Bose–Bose mixture on the triangular bilayer at filling 1/4 + 1/4

Each site of the infinite triangular bilayer (one layer directly above the other) holds any number of bosons a and b, with n = n_a + n_b. A site has 6 in-plane bonds and 1 interlayer bond.
H = −Σ_in-plane K_ij − ½ Σ_interlayer K_ij + Σ u_i, with K_ij = a_i†a_j + ¼b_i†b_j + h.c. and u = 15n_a(n_a − 1) + 30n_b(n_b − 1) − (15/2)n_a n_b.
Bound e, the lowest energy per site at mean density ⟨n_a⟩ = 1/4 and ⟨n_b⟩ = 1/4.

Bounds and percentage ranges are rounded outwards (lower ends down, upper ends up), and the tail's coefficients down. Gaps and other percentages come from the printed numbers.

Anderson's bound writes H as a sum of overlapping cluster Hamiltonians h, each at least its lowest level. A chemical potential handles the density: replacing u by v = u + 6.5n_a + 6.2n_b shifts e by 3.175. Each h conserves N = Σ n, so small N can be diagonalized (levels at or near the minimum are rounded down, to certified floors). For the tail of large N, h is bounded by a sum of one-site floors, since K_ij ≤ κ_i + κ_j with κ = n_a + ¼n_b, and minimizing over the composition gives u ≥ (465/56)n² − 15n_a − 30n_b. Of the coefficients of n_a and n_b, the lower is used for n.
An in-plane bond has h = −K₁₂ + (2/13)(v₁ + v₂). On |a, b⟩, |ab, 0⟩ (symmetrized) it is [127/65, −5/4; −5/4, 0.8]. For N = 0…6 the lowest levels, with their (N_a, N_b), are 0, −0.0001 (1, 0), 0.0002 (1, 1), 0.726 (1, 2), 0.827 (2, 2), 3.773 (3, 2), 8.597 (4, 2). For whole n the floor is (465/364)n² − 3.9116n ≥ 5n − 15.238 on each end, so h ≥ 5N − 30.476, which is at least 4.524 from N = 7 on.
An interlayer bond has 1/2 times the h of an in-plane bond.
So e ≥ −3.175 + 3 × (−0.0001) + 1/2 × (−0.0001) ≥ −3.176.

Trial states bound e from above. The best Gutzwiller product of one-site states that was found has probabilities P(0), P(1), … ≈ 0.642, 0.218, 0.138, 0.002, <0.001, … with |⟨a⟩| = 0.42 and |⟨b⟩| = 0.39. From its unrounded amplitudes, on-site energy −0.9666 and hopping −1.4172 give e ≤ −2.383. Products of clusters of 2 sites, holding 1/6 of the in-plane bonds, give −2.391. Those of 3 sites, holding 1/3 of the in-plane bonds, give −2.400.

In the table, a cluster's bonds first have equal weights within a class, each with its share of its ends. Then each u, n_a, n_b and bond gets its own weight. The chemical potential is optimized for every entry. Sectors up to the listed N (lower for a row's smaller clusters) are certified one by one, on symmetric states, which hold the lowest level by Perron–Frobenius. Gaps from the reweighted bounds to −2.400 are relative to T = 1.42, the size of the hopping energy in the cluster product.
clusters | sites | N ≤ | states in the largest sector | e ≥ (equal) | e ≥ (reweighted) | gap | seconds
bonds | 2, 2 | 18 | 50 | −3.175 | −3.175 | 55% | 1
pairs of adjacent bonds of one class + interlayer bonds | 3, 2 | 11 | 300 | −3.003 | −2.961 | 40% | 1
triangles + interlayer bonds | 3, 2 | 11 | 104 | −2.980 | −2.961 | 40% | 0.6
two triangles on one bond + interlayer bonds | 4, 2 | 14 | 3800 | −2.882 | −2.841 | 31% | 7

Once averaged over the lattice's symmetries, a state has the same ⟨n⟩, ⟨u⟩ and ⟨K⟩ throughout each class, and reweighting exploits that. The optimum of the equally weighted two triangles on one bond + interlayer bonds has these uncertified averages:
part | averages | its best share of the class's u or K
α: 2 sites of degree 2 | ⟨n⟩ = 0.44, ⟨u⟩ = −1.07 | 0.18
β: 2 sites of degree 3 | ⟨n⟩ = 0.47, ⟨u⟩ = −1.06 | 0.78
4 in-plane bonds α–β | ⟨K⟩ = 0.47 | 0.67
1 in-plane bond β–β | ⟨K⟩ = 0.49 | 0.33
γ: 2 sites of degree 1 | ⟨n⟩ = 1.00, ⟨u⟩ = −2.66 | 0.04
1 interlayer bond γ–γ | ⟨K⟩ = 1.13 | 1.00
After reweighting, ⟨u⟩ = −1.17 on sites, ⟨K⟩ = 0.51 on in-plane bonds and ⟨K⟩ = 0.61 on interlayer bonds. Leaving the weights of n, of u or of the bonds unoptimized gives −2.852, −2.854 or −2.846. With all weights free, also making equivalent sites agree on every P(n) up to n = 4 adds nothing visible. Thus −2.841 ≤ e ≤ −2.400, and the Gutzwiller bound is too high by 1.1% to 33% of T.

With the hopping scaled by s, using reweighted pairs of adjacent bonds of one class + interlayer bonds:
s | e ≥ | Gutzwiller e ≤
1/4 | −1.956 (limited by the tail) | −1.874
1/2 | −2.194 | −1.881
3/4 | −2.546 | −2.063
5/4 | −3.410 | −2.759
3/2 | −3.877 | −3.163
2 | −4.840 | −4.021
As e is concave in s, the true hopping energy at s = 1 is at least (−4.84 + 2.4)/1 = −2.44 and at most (−2.4 + 1.956)/0.75 = −0.592.